Which operators carry a lower bound: 6 electrons in 5 orbitals of acrolein with its H5–C1–C2–C3 dihedral at 70°

Acrolein (C₃H₄O, SMILES C=CC=O, with its heavy atoms numbered from the left), turned about its C1–C2 bond so that the dihedral H5–C1–C2–C3 is 70° (from 0°). Bond lengths in Å: C1–C2 1.33; C3–O 1.20. We keep 6 electrons in 5 delocalized RHF/cc-pVDZ orbitals, named by their main parts, and freeze the other 24. Filled in the mean field: 1 = sp(O), 2 = π(C3–O) + π(C1–C2), 3 = π(C3–O) − π(C1–C2). Empty: 4 = π*(C1–C2) − π*(C3–O), 5 = π*(C1–C2) + π*(C3–O).

Let a_p and b_p remove an up and a down electron from orbital p, and E_pq = a_p†a_q + b_p†b_q. Then H = Σ h_pq E_pq + ½ Σ (pq|rs) (E_pq E_rs − δ_qr E_ps) is defined by these rounded integrals, with h_pq = h_qp and (pq|rs) = (qp|rs) = (rs|pq). Any others are set to zero. That can drop small repulsion integrals, apart from their mean field, which we add to h. With that and the rounding, this H is only a model of the active space. Energies are in millihartree.
h11 = −3170, h22 = −2496, h33 = −1747, h44 = −1678, h55 = −1648, h12 = 4, h13 = 3, h14 = −4, h15 = −4, h23 = −350, h24 = −203, h25 = 200, h34 = −318, h35 = 104, h45 = 368
(11|11) = 883, (11|22) = 508, (11|33) = 254, (11|44) = 306, (11|55) = 332, (22|22) = 490, (22|33) = 290, (22|44) = 337, (22|55) = 391, (33|33) = 382, (33|44) = 360, (33|55) = 349, (44|44) = 382, (44|55) = 372, (55|55) = 430
(12|12) = 49, (13|13) = 17, (14|14) = 25, (15|15) = 23, (23|23) = 79, (24|24) = 74, (25|25) = 75, (34|34) = 94, (35|35) = 65, (45|45) = 129
(11|12) = −4, (11|13) = −3, (11|14) = 7, (11|23) = 161, (11|24) = 126, (11|25) = −107, (11|34) = 116, (11|35) = −68, (11|45) = −150, (22|15) = 2, (22|23) = 97, (22|24) = 31, (22|25) = −19, (22|34) = 84, (22|35) = −18, (22|45) = −120, (33|14) = −2, (33|23) = −40, (33|24) = −3, (33|25) = −18, (33|34) = −15, (33|35) = 25, (33|45) = 62, (44|23) = −11, (44|25) = 6, (44|34) = −20, (44|35) = −6, (44|45) = 17, (55|14) = −2, (55|15) = 2, (55|24) = −36, (55|25) = 19, (55|34) = 41, (55|35) = 37, (55|45) = −31
(12|13) = 28, (12|14) = 34, (12|15) = −31, (13|14) = 20, (13|15) = −19, (14|15) = −24, (14|23) = 2, (14|24) = 2, (14|25) = −2, (14|45) = −2, (15|45) = −2, (23|24) = 47, (23|25) = −24, (23|34) = 40, (23|35) = −39, (23|45) = −80, (24|25) = −56, (24|35) = −46, (24|45) = −9, (25|34) = −33, (25|35) = 4, (25|45) = −16, (34|35) = 34, (34|45) = −59, (35|45) = 27

E₀ is the lowest energy of this finite-basis H for 6 electrons with total spin 0. ⟨H⟩ is linear in the moments γ_pq = ⟨E_pq⟩ and Γ(pq|rs) = ⟨E_pq E_rs⟩ − δ_qr γ_ps, the spin-free one- and two-electron reduced density matrices (RDMs). As H is real, we can take the state to be real, with γ_pq = γ_qp and Γ(pq|rs) = Γ(rs|pq) = Γ(qp|sr). Minimizing ⟨H⟩ over all values of the moments that meet a chosen set of necessary conditions is a semidefinite program, and gives a lower bound (the variational 2-RDM method, or bootstrap).

Our operators are the excitations E_pq, the triplet excitations M_pq = √6 b_p†a_q, the singlet pairs S_pq = b_q a_p + b_p a_q, the triplet pairs T_pq = √6 a_q a_p, the hole pairs S† and T†, and c_p = √2 a_p and c†. The square roots only clear fractions. Averaging a state over all directions of its spin leaves γ and Γ unchanged, so we always do so, for trial states too. Then γ and Γ determine the averages of our operators' products. Normal ordering gives
⟨E_pq†E_rs⟩ = δ_pr γ_qs + Γ(qp|rs)
⟨M_pq†M_rs⟩ = 3δ_pr γ_qs − Γ(qp|rs) − 2Γ(qs|rp)
⟨S_pq†S_rs⟩ = Γ(pr|qs) + Γ(ps|qr)
⟨T_pq†T_rs⟩ = Γ(pr|qs) − Γ(ps|qr)
For holes, add 2δ_pq w_rs + 2δ_rs w_pq − δ_ps w_rq − δ_rq w_ps to each Γ(pq|rs), where w = δ − γ.

The N-representability conditions that we impose are:
- Sum rules, two for the number of electrons and one for the total spin: Σ γ_pp = 6, Σ_r Γ(pq|rr) = 5γ_pq and Σ_r Γ(pr|rq) = −γ_pq.
- Box bounds: 0 ≤ γ_pp ≤ 2, 0 ≤ Γ(pp|qq) ≤ 4, and any other γ is within ±1 and Γ within ±2.
- ⟨A†A⟩ ≥ 0 for each single operator A above.
- The square O†O has ⟨O†O⟩ ≥ 0 for every real combination O of the operators in a chosen basis, so that their moment matrix ⟨A†B⟩ is positive semidefinite. It has a block for each type of operator, and the constant 1 counts as type E. Complete blocks give the P (S, T), Q (S†, T†) and G (E, M) conditions.

This H is small enough to diagonalize, so we do that first. To make a trial state, we take the main kets of the exact lowest state, and optimize and round their amplitudes. This trial state, which we don't normalize, gives an upper bound. In its kets, pq creates the singlet pair a_p†b_q† + a_q†b_p†, and pp creates a_p†b_p†.
ψ = 200|11 22 33⟩ − 38|11 22 44⟩ − 17|11 33 44⟩ − 15|11 33 55⟩ − 14|11 22 45⟩ − 13|11 22 55⟩ − 13|11 23 45⟩ + 13|11 33 45⟩ − 8|11 22 34⟩ + 7|11 44 55⟩ − 4|11 24 33⟩ − 4|11 25 34⟩ + 3|11 25 33⟩ + 2|11 34 55⟩ − 2|22 33 44⟩ + 2|22 33 45⟩ − 2|22 33 55⟩
Its energy is U ≈ −9209.457, and its correlation energy, counted from its first ket, is 56. The orbitals hold 2.00, 1.95, 1.89, 0.11 and 0.05 electrons. By the gap we mean U minus the lower bound, and by a gain or loss a rise or fall of the lower bound. We also use E₀ to judge our progress and decide when to stop.

We start with all 111 operators in the basis. The bound is then −9211.555, and the gap is 2.098. Adding the T1 and T2 conditions as well, ⟨O†O + OO†⟩ ≥ 0 for every cubic O, would leave 0.526. The question is which of our operators the bound needs, if we let the gap grow to a limit of about 13. Choices are made before rounding, and ties or very near ties are broken arbitrarily. Gains, losses and computed bounds follow from the rounded gaps, so a very small gain or loss shows as zero. Moments, matrix entries, weights and other diagnostics are each rounded from unrounded values, so they can disagree in the last digits, or show as zero when small. Numbers are computed in floating point unless they are called proved. Proved bounds are rounded outwards, and the windows between them come from the printed numbers, as do percentages. By the minimizer we mean the optimal moments, taken near their analytic centre if they aren't unique.

Leaving aside the smallest blocks:
block | operators | gap without it | gap with no other block
E | 26 | 11.34 | 56.6
M | 25 | 3.96 | 1339
S | 15 | 3.62 | 4343
S† | 15 | 4.92 | 3740
T | 10 | 2.098 | 11864
T† | 10 | 2.189 | 11792

The dual solution is a certificate: it writes ⟨H⟩ as the bound plus nonnegative terms, such as weighted squares. A term's slack is its value in ψ, so the slacks add up to the gap and show where the bound, or ψ, falls short. In a tight certificate, an operator's square can therefore have a large weight only if the operator nearly annihilates ψ. A certificate's split into squares isn't unique, so squares that we quote in different places can come from different splits.

These are some of the certificate's main squares:
weight | operator | slack
129 | E33 + 0.87 E45 + 0.71 E44 − 2.18 + … | 0.33
89 | S24† − 0.86 S25† + 0.53 S23† − 0.4 S35† + … | 0.05
62 | S35 + 0.69 S34 − 0.56 S25 + 0.43 S45 + … | 0.17
41 | M25 − 0.81 M24 − 0.38 M34 − 0.32 M22 + … | 0.31
41 | M33 + 0.8 M22 + 0.74 M55 + 0.7 M44 + … | 0.06
21 | S33† − 0.75 S23† + 0.41 S22† + 0.31 S34† + … | 0.13
17 | M35 + 0.79 M34 − 0.77 M24 + 0.65 M44 + … | 0.19
Since E45 takes an electron from the nearly empty orbital 5, it nearly annihilates ψ, and its square averages to only 0.075 there.
Since S24† puts an electron into the nearly full π(C3–O) + π(C1–C2), it nearly annihilates ψ, and its square averages to only 0.033 there.
The sum M44 + M55 is √6 times the spin-lowering operator of orbital 4 and orbital 5 together, whose spins largely cancel: its square averages to 0.022 in ψ, against 0.089 for M55 alone.

We first remove the whole of blocks T, c and c†, which leaves a gap of 2.098. We then try removing each operator in turn, and drop E11, E12, E13, E21, E22, E31, M11, M12, M13, M21, M22, M31, S12, S13, S14, S15, T23†, T35† and T45†, which add little. That leaves a gap of 2.139. From here we remove one operator at a time. Removing an operator is like adding an infinite ε to its diagonal entry in the moment matrix. As ε grows, the bound falls at the rate Z, the operator's diagonal entry in the certificate's Gram matrix. But Z shrinks as other operators take over, at first over the range r = −Z/(dZ/dε). So Zr is a rough guide to the loss. It is usually too low, and far too low if the others can't take over fully. One extra solve gives Z and r for every operator, from the interior-point solver's Hessian on the central path at a barrier weight of gap/200. The first time, we try every removal by solving again. After that we try the four with the least Zr, five at random, and those that lost least when last tried. We take the one that loses least, and the tables show it with a random sample of the others that we tried.

Next we remove these, with the gap after each: E15 → 2.157; E51 → 2.166; E41 → 2.187.

With 69 operators left, the gap is 2.187. We try 9 removals, and show 8.
operator | Z | r | Zr | loss
E44 | 49 | 0.026 | 1.3 | 1.90
M23 | 3.9 | 0.019 | 0.074 | 0.072
M44 | 6.5 | 0.0049 | 0.032 | 0.062
M54 | 2.5 | 0.039 | 0.10 | 0.135
M55 | 7.6 | 0.0035 | 0.027 | 0.043
S11 | 0.029 | 1.6 | 0.046 | 0.047
S24 | 7.0 | 0.0088 | 0.062 | 0.116
T25† | 8.9 | 0.019 | 0.17 | 0.075
We remove M55.

With 68 operators left, the gap is 2.230. We try 9 removals, and show 8.
operator | Z | r | Zr | loss
E14 | 11 | 0.0017 | 0.019 | 0.049
E35 | 28 | 0.0060 | 0.17 | 0.225
M44 | 0.84 | 0.042 | 0.035 | 0.055
S11 | 0.027 | 1.7 | 0.046 | 0.037
S35 | 57 | 0.011 | 0.63 | 0.329
S24† | 89 | 0.014 | 1.2 | 14.70
S34† | 28 | 0.0019 | 0.053 | 4.21
S44† | 1.6 | 0.17 | 0.27 | 0.97
We remove S11, which takes a singlet pair from sp(O).

Next we remove these, with the gap after each: E14 → 2.313; M44 → 2.398.

With 65 operators left, the gap is 2.398. We try 15 removals, and show 5.
operator | Z | r | Zr | loss
E25 | 36 | 0.0032 | 0.12 | 0.087
M14 | 51 | 0.0056 | 0.29 | 0.451
S22 | 0.43 | 0.21 | 0.090 | 0.345
S33† | 35 | 0.011 | 0.39 | 34.9
T34† | 3.9 | 0.050 | 0.20 | 0.091
We remove E25. That makes E43 matter more: its loss rises from 0.209 to 0.55.
The new minimizer has Γ(25|25) = −0.175 (−0.151 in ψ; coefficient 75 in ⟨H⟩, counting every term with this moment) and Γ(25|52) = −0.032 (−0.028 in ψ; coefficient 75 in ⟨H⟩). For A = E25, B = E34, C = E52 and D = E42,
⟨A†A⟩ = γ55 + Γ(25|52) = 0.02442
⟨A†B⟩ = Γ(25|43) = −0.0125, ⟨B†B⟩ = γ44 + Γ(34|43) = 0.085
⟨A†C⟩ = Γ(25|25) = −0.1746, ⟨B†C⟩ = Γ(25|34) = 0.012, ⟨C†C⟩ = γ22 + Γ(25|52) = 1.910
⟨A†D⟩ = Γ(24|25) = 0.1255, ⟨B†D⟩ = Γ(24|34) = −0.019, ⟨C†D⟩ = Γ(24|52) = −0.028, ⟨D†D⟩ = γ22 + Γ(24|42) = 1.87
So O = A + 0.1B + 0.09C − 0.06D has ⟨O†O⟩ = −0.00077, against 0.0020 in ψ.

With 64 operators left, the gap is 2.485. We try 9 removals, and show 8.
operator | Z | r | Zr | loss
E54 | 20 | 0.084 | 1.7 | 2.74
M45 | 9.0 | 0.028 | 0.25 | 0.369
S25 | 60 | 0.0082 | 0.49 | 0.371
S35 | 52 | 0.018 | 0.94 | 0.81
S34† | 16 | 0.0049 | 0.078 | 80.4
T24† | 4.0 | 0.017 | 0.068 | 0.171
T25† | 4.6 | 0.018 | 0.083 | 0.109
T34† | 2.0 | 0.036 | 0.072 | 0.038
We remove T34†.
The new minimizer has γ55 = 0.056 (0.050 in ψ) and Γ(23|44) = −0.015 (0.000 in ψ; coefficient −22 in ⟨H⟩). For A = T25†, B = T24† and C = T34†,
⟨A†A⟩ = 6 − 3γ22 − 3γ55 + Γ(22|55) − Γ(25|52) = 0.079
⟨A†B⟩ = −3γ45 + Γ(22|45) − Γ(24|52) = 0.056, ⟨B†B⟩ = 6 − 3γ22 − 3γ44 + Γ(22|44) − Γ(24|42) = 0.061
⟨A†C⟩ = Γ(23|54) − Γ(24|53) = 0.055, ⟨B†C⟩ = −3γ23 + Γ(23|44) − Γ(24|43) = −0.001, ⟨C†C⟩ = 6 − 3γ33 − 3γ44 + Γ(33|44) − Γ(34|43) = 0.070
So O = A − 0.8B − 0.7C has ⟨O†O⟩ = −0.015, against 0.0047 in ψ.

Next we remove T25†, which leaves a gap of 2.598.

With 62 operators left, the gap is 2.598. We try 13 removals, and show 5.
operator | Z | r | Zr | loss
E35 | 34 | 0.015 | 0.51 | 0.98
E52 | 0.080 | 0.79 | 0.063 | 0.076
M34 | 11 | 0.012 | 0.13 | 0.85
S23 | 0.78 | 0.40 | 0.31 | 0.45
T24† | 0.54 | 0.091 | 0.049 | 0.159
We remove E52.

Next we remove these, with the gap after each: T24† → 2.832; S24 → 3.09; M41 → 3.42.

With 58 operators left, the gap is 3.42. We try 12 removals, and show 8.
operator | Z | r | Zr | loss
1 | 403 | 0.013 | 5.2 | 15.08
M15 | 24 | 0.0063 | 0.15 | 2.36
M23 | 2.5 | 0.043 | 0.11 | 8.15
M51 | 0.054 | 4.0 | 0.22 | 0.35
M53 | 0.38 | 0.55 | 0.21 | 0.79
S34 | 41 | 0.019 | 0.78 | 1.11
S34† | 16 | 0.0065 | 0.10 | 92.9
S55† | 0.67 | 1.6 | 1.1 | 4.22
We remove M51.
The new minimizer has Γ(14|25) = 0.17 (0.00 in ψ; coefficient −4 in ⟨H⟩) and Γ(11|55) = 0.110 (0.100 in ψ). For A = M15, B = M14, C = M42 and D = M51,
⟨A†A⟩ = 3γ55 − 2Γ(11|55) − Γ(15|51) = 0.0057
⟨A†B⟩ = 3γ45 − 2Γ(11|45) − Γ(14|51) = 0.0004, ⟨B†B⟩ = 3γ44 − 2Γ(11|44) − Γ(14|41) = 0.006
⟨A†C⟩ = −2Γ(14|25) − Γ(15|24) = −0.175, ⟨B†C⟩ = −3Γ(14|24) = 0.01, ⟨C†C⟩ = 3γ22 − 2Γ(22|44) − Γ(24|42) = 5.55
⟨A†D⟩ = −3Γ(15|15) = 0.110, ⟨B†D⟩ = −3Γ(14|15) = −0.11, ⟨C†D⟩ = −2Γ(12|45) − Γ(15|42) = −0.02, ⟨D†D⟩ = 3γ11 − 2Γ(11|55) − Γ(15|51) = 5.83
So O = A − 0.4B + 0.03C − 0.03D has ⟨O†O⟩ = −0.0034, against 0.0078 in ψ.

With 57 operators left, the gap is 3.77. We try 11 removals, and show 7.
operator | Z | r | Zr | loss
E23 | 33 | 0.047 | 1.6 | 2.72
M23 | 2.8 | 0.044 | 0.12 | 8.14
M35 | 16 | 0.017 | 0.27 | 0.68
M45 | 14 | 0.044 | 0.62 | 0.80
M53 | 0.47 | 0.61 | 0.29 | 0.77
S11† | 229 | 0.037 | 8.5 | 876
S23† | 41 | 0.028 | 1.1 | 117.0
We remove M35. That makes S33 matter more: its loss rises from 1.86 to 3.53.

With 56 operators left, the gap is 4.45. We try 11 removals, and show 8.
operator | Z | r | Zr | loss
E43 | 3.2 | 0.30 | 1.0 | 0.80
M25 | 37 | 0.054 | 2.0 | 9.76
M32 | 1.0 | 0.18 | 0.18 | 8.17
M34 | 3.3 | 0.018 | 0.059 | 0.15
M43 | 0.49 | 0.93 | 0.46 | 1.61
M45 | 21 | 0.050 | 1.1 | 0.86
M54 | 4.6 | 0.16 | 0.74 | 1.34
S34† | 11 | 0.011 | 0.12 | 93.1
We remove M34.
The new minimizer has Γ(15|24) = −0.20 (0.00 in ψ; coefficient 0 in ⟨H⟩). For A = M14, B = M34, C = M43 and D = M52,
⟨A†A⟩ = 3γ44 − 2Γ(11|44) − Γ(14|41) = 0.008
⟨A†B⟩ = −2Γ(13|44) − Γ(14|43) = −0.002, ⟨B†B⟩ = 3γ44 − 2Γ(33|44) − Γ(34|43) = 0.282
⟨A†C⟩ = −3Γ(14|34) = −0.058, ⟨B†C⟩ = −3Γ(34|34) = 1.11, ⟨C†C⟩ = 3γ33 − 2Γ(33|44) − Γ(34|43) = 5.60
⟨A†D⟩ = −Γ(14|25) − 2Γ(15|24) = 0.200, ⟨B†D⟩ = −2Γ(24|35) − Γ(25|34) = −0.44, ⟨C†D⟩ = −2Γ(23|45) − Γ(25|43) = −0.10, ⟨D†D⟩ = 3γ22 − 2Γ(22|55) − Γ(25|52) = 5.77
So O = A − 0.5B + 0.1C − 0.07D has ⟨O†O⟩ = −0.015, against 0.019 in ψ.

With 55 operators left, the gap is 4.60. We try 15 removals, and show 7.
operator | Z | r | Zr | loss
E35 | 41 | 0.039 | 1.6 | 2.16
E43 | 3.1 | 0.28 | 0.87 | 0.73
E55 | 14 | 0.057 | 0.80 | 1.68
M23 | 4.7 | 0.063 | 0.30 | 8.50
M53 | 0.035 | 3.4 | 0.12 | 0.21
S15† | 112 | 0.0087 | 1.0 | 71.6
S35† | 18 | 0.12 | 2.2 | 85.3
We remove M53.
The new minimizer has Γ(12|44) = 0.017 (0.000 in ψ; coefficient 0 in ⟨H⟩). For A = M14, B = M24, C = M42 and D = M53,
⟨A†A⟩ = 3γ44 − 2Γ(11|44) − Γ(14|41) = 0.0091
⟨A†B⟩ = −2Γ(12|44) − Γ(14|42) = −0.0123, ⟨B†B⟩ = 3γ44 − 2Γ(22|44) − Γ(24|42) = 0.0836
⟨A†C⟩ = −3Γ(14|24) = 0.024, ⟨B†C⟩ = −3Γ(24|24) = 0.457, ⟨C†C⟩ = 3γ22 − 2Γ(22|44) − Γ(24|42) = 5.55
⟨A†D⟩ = −Γ(14|35) − 2Γ(15|34) = −0.082, ⟨B†D⟩ = −Γ(24|35) − 2Γ(25|34) = −0.261, ⟨C†D⟩ = −2Γ(23|54) − Γ(24|53) = −0.02, ⟨D†D⟩ = 3γ33 − 2Γ(33|55) − Γ(35|53) = 5.57
So O = A + 0.5B − 0.05C + 0.04D has ⟨O†O⟩ = −0.0017, against 0.010 in ψ.

With 54 operators left, the gap is 4.81. We try 20 removals, and show 8.
operator | Z | r | Zr | loss
E35 | 40 | 0.038 | 1.5 | 2.04
E43 | 3.0 | 0.27 | 0.81 | 0.69
M32 | 1.2 | 0.18 | 0.22 | 8.24
M33 | 11 | 0.042 | 0.46 | 16.84
S35 | 43 | 0.049 | 2.1 | 1.38
S55 | 37 | 0.11 | 4.1 | 4.65
S13† | 65 | 0.013 | 0.85 | 97.8
T12† | 96 | 0.042 | 4.0 | 91.8
We remove E43.
The new minimizer has Γ(34|43) = −0.042 (−0.030 in ψ; coefficient 94 in ⟨H⟩) and Γ(34|45) = 0.030 (0.007 in ψ; coefficient −118 in ⟨H⟩). For A = E34, B = E43, C = E54 and D = E53,
⟨A†A⟩ = γ44 + Γ(34|43) = 0.0791
⟨A†B⟩ = Γ(34|34) = −0.3578, ⟨B†B⟩ = γ33 + Γ(34|43) = 1.846
⟨A†C⟩ = Γ(34|45) = 0.0298, ⟨B†C⟩ = Γ(34|54) = 0.000, ⟨C†C⟩ = γ44 + Γ(45|54) = 0.126
⟨A†D⟩ = Γ(34|35) = −0.127, ⟨B†D⟩ = Γ(34|53) = 0.02, ⟨C†D⟩ = γ34 + Γ(35|54) = −0.04, ⟨D†D⟩ = γ33 + Γ(35|53) = 1.89
So O = A + 0.2B − 0.2C + 0.06D has ⟨O†O⟩ = −0.0041, against 0.014 in ψ.

With 53 operators left, the gap is 5.50. We try 11 removals, and show 6.
operator | Z | r | Zr | loss
E24 | 21 | 0.054 | 1.1 | 3.13
E34 | 5.0 | 0.044 | 0.22 | 0.31
M32 | 1.5 | 0.20 | 0.30 | 8.39
M33 | 13 | 0.038 | 0.49 | 17.40
M45 | 18 | 0.043 | 0.77 | 1.11
T14† | 39 | 0.011 | 0.43 | 9.79
We remove E34. That makes the constant matter more: its loss rises from 18.27 to 43.5.

With 52 operators left, the gap is 5.81. We try 27 removals, and show 7.
operator | Z | r | Zr | loss
E42 | 0.70 | 2.0 | 1.4 | 2.49
M14 | 25 | 0.020 | 0.50 | 40.0
M45 | 15 | 0.051 | 0.77 | 1.41
M52 | 0.73 | 5.1 | 3.7 | 4.60
M54 | 2.9 | 0.18 | 0.52 | 2.57
S44† | 3.7 | 1.7 | 6.3 | 63.3
T13† | 43 | 0.060 | 2.6 | 127.7
We remove M45. That makes the constant matter more: its loss rises from 43.5 to 58.5.
The new minimizer has Γ(14|54) = 0.015 (0.000 in ψ; coefficient −4 in ⟨H⟩) and Γ(44|55) = 0.049 (0.034 in ψ). For A = M45, B = M14 and C = M54,
⟨A†A⟩ = 3γ55 − 2Γ(44|55) − Γ(45|54) = 0.04
⟨A†B⟩ = −3Γ(14|54) = −0.045, ⟨B†B⟩ = 3γ44 − 2Γ(11|44) − Γ(14|41) = 0.01
⟨A†C⟩ = −3Γ(45|45) = −0.12, ⟨B†C⟩ = −Γ(14|45) − 2Γ(15|44) = −0.01, ⟨C†C⟩ = 3γ44 − 2Γ(44|55) − Γ(45|54) = 0.26
So O = A + 0.8B + 0.4C has ⟨O†O⟩ = −0.086, against 0.017 in ψ.

With 51 operators left, the gap is 7.22. We try 14 removals, and show 9.
operator | Z | r | Zr | loss
E32 | 13 | 0.31 | 4.0 | 3.77
E42 | 0.69 | 2.1 | 1.4 | 2.47
E54 | 12 | 0.12 | 1.4 | 3.14
M14 | 26 | 0.021 | 0.55 | 40.0
M24 | 15 | 0.11 | 1.7 | 10.43
M43 | 0.30 | 3.8 | 1.1 | 2.12
M54 | 1.3 | 0.39 | 0.51 | 4.09
S22 | 0.87 | 1.4 | 1.2 | 2.04
T12† | 74 | 0.041 | 3.0 | 134.4
We remove S22, which takes a singlet pair from π(C3–O) + π(C1–C2).
The new minimizer has Γ(35|35) = −0.210 (−0.12 in ψ; coefficient 65 in ⟨H⟩), Γ(45|45) = 0.018 (0.035 in ψ; coefficient 129 in ⟨H⟩), Γ(24|24) = −0.23 (−0.16 in ψ; coefficient 74 in ⟨H⟩), Γ(22|22) = 1.93, Γ(23|23) = 0.04, Γ(25|25) = −0.17, Γ(33|33) = 1.86, Γ(34|34) = −0.358, Γ(44|44) = 0.108 and Γ(55|55) = 0.040. For O = S55 + 0.9 S44 + 0.3 S33 + 0.2 S22,
⟨O†O⟩ = 2Γ(55|55) + 1.62Γ(44|44) + 0.18Γ(33|33) + 0.08Γ(22|22) + 3.6Γ(45|45) + 1.2Γ(35|35) + 0.8Γ(25|25) + 1.08Γ(34|34) + 0.72Γ(24|24) + 0.24Γ(23|23) = 0.744 (diagonal) − 0.866 (cross terms) = −0.122, against 0.029 in ψ.

With 50 operators left, the gap is 9.26. We try 14 removals, and show 8.
operator | Z | r | Zr | loss
E24 | 27 | 0.059 | 1.6 | 5.21
E42 | 0.72 | 1.4 | 1.0 | 2.31
E54 | 22 | 0.16 | 3.5 | 8.25
M15 | 31 | 0.022 | 0.68 | 8.39
M43 | 0.28 | 4.2 | 1.2 | 2.22
S23 | 1.6 | 1.3 | 2.1 | 3.19
S22† | 43 | 0.13 | 5.6 | 114.8
T14† | 48 | 0.014 | 0.67 | 25.8
We remove M43.

Every removal that we try now would take the gap past our limit, so we stop. A check of all the removals shows that the cheapest, of E32, would raise it to 14.28. We end with these 49 operators, for which the bound is −9220.94 and the gap is 11.48:
Complete blocks: S†
Block E: 1, E23, E24, E32, E33, E35, E42, E44, E45, E53, E54, E55
Block M: M14, M15, M23, M24, M25, M32, M33, M42, M52, M54
Block S: S23, S25, S33, S34, S35, S44, S45, S55
Block T†: T12†, T13†, T14†, T15†

Losses don't add. Two operators that can stand in for each other lose more together than the sum, and two that need each other lose less. We try a random 40 of the 747 pairs that share an orbital or a block. These are the three that lose most relative to the sum, the two that lose least, and three more at random:
A | B | without A | without B | without both
E23 | E42 | 6.25 | 3.83 | 8.97
E24 | T14† | 5.78 | 23.8 | 179.4
E44 | S14† | 18.8 | 202.6 | 452
M24 | M25 | 11.66 | 16.33 | 24.4
S23 | S23† | 3.01 | 130.1 | 290
S23 | S25† | 3.01 | 161.1 | 168.5
S12† | T13† | 308 | 138.8 | 437
S14† | S22† | 202.6 | 118.5 | 711

The sum-of-squares certificate for the conditions that we chose, rounded to rational numbers and verified in exact arithmetic, proves E₀ ≥ −9220.95. These are some of its main squares:
weight | operator | slack
105 | S23† + 0.48 S22† − 0.23 S45† + 0.17 S34† + … | 0.8
96 | S24† − 0.89 S25† − 0.34 S35† + 0.22 S33† + … | 0.1
89 | E33 + 0.87 E45 + 0.56 E35 − 2.03 + … | 1.2
63 | M25 − 0.51 M24 + 0.23 M23 + 0.15 M33 + … | 2.0
57 | S34 − 0.75 S45 − 0.64 S44 + 0.63 S35 + … | 0.9
14 | S55 + 0.78 S45 + 0.48 S44 + 0.29 S35 + … | 0.3
To see why S23† and S45† go together, note that S23†|11 23 45⟩ = −2 S45†|11 22 33⟩ and S23†|11 25 34⟩ = S45†|11 22 33⟩. In ψ, |11 23 45⟩, |11 25 34⟩ and |11 22 33⟩ have amplitudes −13, −4 and 200, so they cancel in S23† − 0.11 S45†. Its square averages to 0.0015 in ψ, against 0.025 for S23† alone.

With the trial state, we have proved −9220.95 ≤ E₀ ≤ −9209.45, a window of 11.50, or 21% of ψ's correlation energy. Our earlier diagonalization gave E₀ ≈ −9209.98, so the lower bound is off by 10.97 and the upper by 0.53.